Sums of squares for a spin-½ chain with XIX, XZZ and ZX terms

Each site n ∈ ℤ has a spin ½, with Pauli matrices Xₙ, Yₙ, Zₙ, and

H = Σₙ [XₙXₙ₊₂ − 0.5 XₙZₙ₊₁Zₙ₊₂ + 0.5 ZₙXₙ₊₁].

Bound the ground-state energy per site, e, by writing H as a constant plus squares.

Bounds are rounded outwards (lower ones down, upper ones up). Gaps come from the printed numbers.

Term by term, e ≥ −2. Anticommuting terms do better: (X₁X₃ − 0.5X₂Z₃Z₄ + 0.5Z₃X₄)² = 1.5, so e ≥ −√1.5 ≥ −1.225.

A square A†A has a nonnegative mean, and a Pauli string's lies in [−1, 1]. Write ≃ for equality once summed over translates.
A = 12 − 5X₂Z₃ + 10X₃X₅ − 3X₁Z₂Z₃ − 2X₂Z₃Z₄ − 3X₃Z₄Z₅ has A†A = 291 + 20Z₄ − 120X₂Z₃ + 240X₃X₅ − 72X₁Z₂Z₃ − 48X₂Z₃Z₄ − 72X₃Z₄Z₅ ≃ 291 + 20Z₁ − 120X₁Z₂ + 240X₁X₃ − 192X₁Z₂Z₃.
B = 12 + 4X₁Z₂ + 6Z₁X₂ + 6Z₂X₃ + 10X₁X₃ − X₁Z₂Z₃ has B†B = 333 − 8Z₃ + 216X₁Z₂ + 48Y₁Y₂ + 144Z₁X₂ + 224Z₂X₃ + 288X₁X₃ − 24X₁Z₂Z₃ − 12Y₁Y₂Z₃ ≃ 333 − 8Z₁ + 216X₁Z₂ + 48Y₁Y₂ + 368Z₁X₂ + 288X₁X₃ − 24X₁Z₂Z₃ − 12Y₁Y₂Z₃.
C = 8 + 4X₁Z₂ − 4X₂Z₃ + 5Z₂X₃ + 6X₁X₃ − 3X₁Z₂Z₃ + X₂Z₃Z₄ has C†C = 167 − 24Z₃ − 8Z₄ + 124X₁Z₂ − 64X₂Z₃ − 40Y₂Y₃ + 128Z₂X₃ + 136X₁X₃ − 48X₁Z₂Z₃ + 16X₂Z₃Z₄ + 10Y₂Y₃Z₄ ≃ 167 − 32Z₁ + 60X₁Z₂ − 40Y₁Y₂ + 128Z₁X₂ + 136X₁X₃ − 32X₁Z₂Z₃ + 10Y₁Y₂Z₃.
The summand of H is then ≃ 0.00229 A†A + 0.00096 B†B + 0.00115 C†C − 1.17812 − 0.00132 Z₁ − 0.00156 X₁Z₂ − 0.00008 Y₁Y₂ − 0.00048 Z₁X₂ + 0.01752 X₁X₃ − 0.00048 X₁Z₂Z₃ + 0.00002 Y₁Y₂Z₃, so e ≥ −1.19958, after subtracting the sizes of the leftover strings.

Matrix-product states of bond dimension χ give e ≤ −1.093 (χ = 2) and −1.094 (χ = 4 to 32). From its unrounded means, the best has ⟨A†A⟩ = 21, ⟨B†B⟩ = 28 and ⟨C†C⟩ = 22. With their weights these contribute 0.048 + 0.027 + 0.025 = 0.100 to its excess of about 0.106 over −1.19958, and the leftover strings the rest. The best product state found has −1.0658, which puts the correlation energy at about 0.0282. Gaps to −1.094 below are fractions of that.

A semidefinite program finds the best squares built from all strings, of limited length, in a window of sites, with leftover terms of H bounded by their size:

most factors | most sites spanned | window | strings | e ≥ | gap | time
1 | 1 | 4 | 13 | −2 | 32× | 0.01 s
1 | 1 | 12 | 37 | −2 | 32× | 0.02 s
2 | 2 | 4 | 40 | −1.176 | 291% | 0.03 s
2 | 2 | 10 | 112 | −1.148 | 191% | 0.3 s
2 | 3 | 6 | 100 | −1.122 | 99% | 0.2 s
3 | 3 | 4 | 112 | −1.176 | 291% | 0.1 s
3 | 3 | 6 | 208 | −1.106 | 43% | 2 s
2 | 3 | 10 | 184 | −1.118 | 85% | 3 s

So −1.106 ≤ e ≤ −1.094. The lower bound comes from the row (3, 3, 6), by a separate certificate that is not printed. The row (2, 3, 6) falls from −1.122 to −1.129 when the squares may not use Zₙ anywhere, −1.128 without XₙZₙ₊₂, −1.127 without XₙZₙ₊₁, −1.126 without Xₙ, −1.126 without ZₙXₙ₊₁, −1.126 without XₙXₙ₊₁, −1.126 without XₙXₙ₊₂ and −1.124 without the identity. Other strings, which it uses no more than these, were not tested.

uncertified mean | best row's optimum | trial state
XₙXₙ₊₂ | −0.884 | −0.904
XₙZₙ₊₁Zₙ₊₂ | 0.138 | 0.130
ZₙXₙ₊₁ | −0.305 | −0.251
Zₙ | 0.038 | 0.031
XₙZₙ₊₁ | 0.291 | 0.241
YₙYₙ₊₁ | −0.048 | −0.032
YₙYₙ₊₁Zₙ₊₂ | −0.057 | −0.041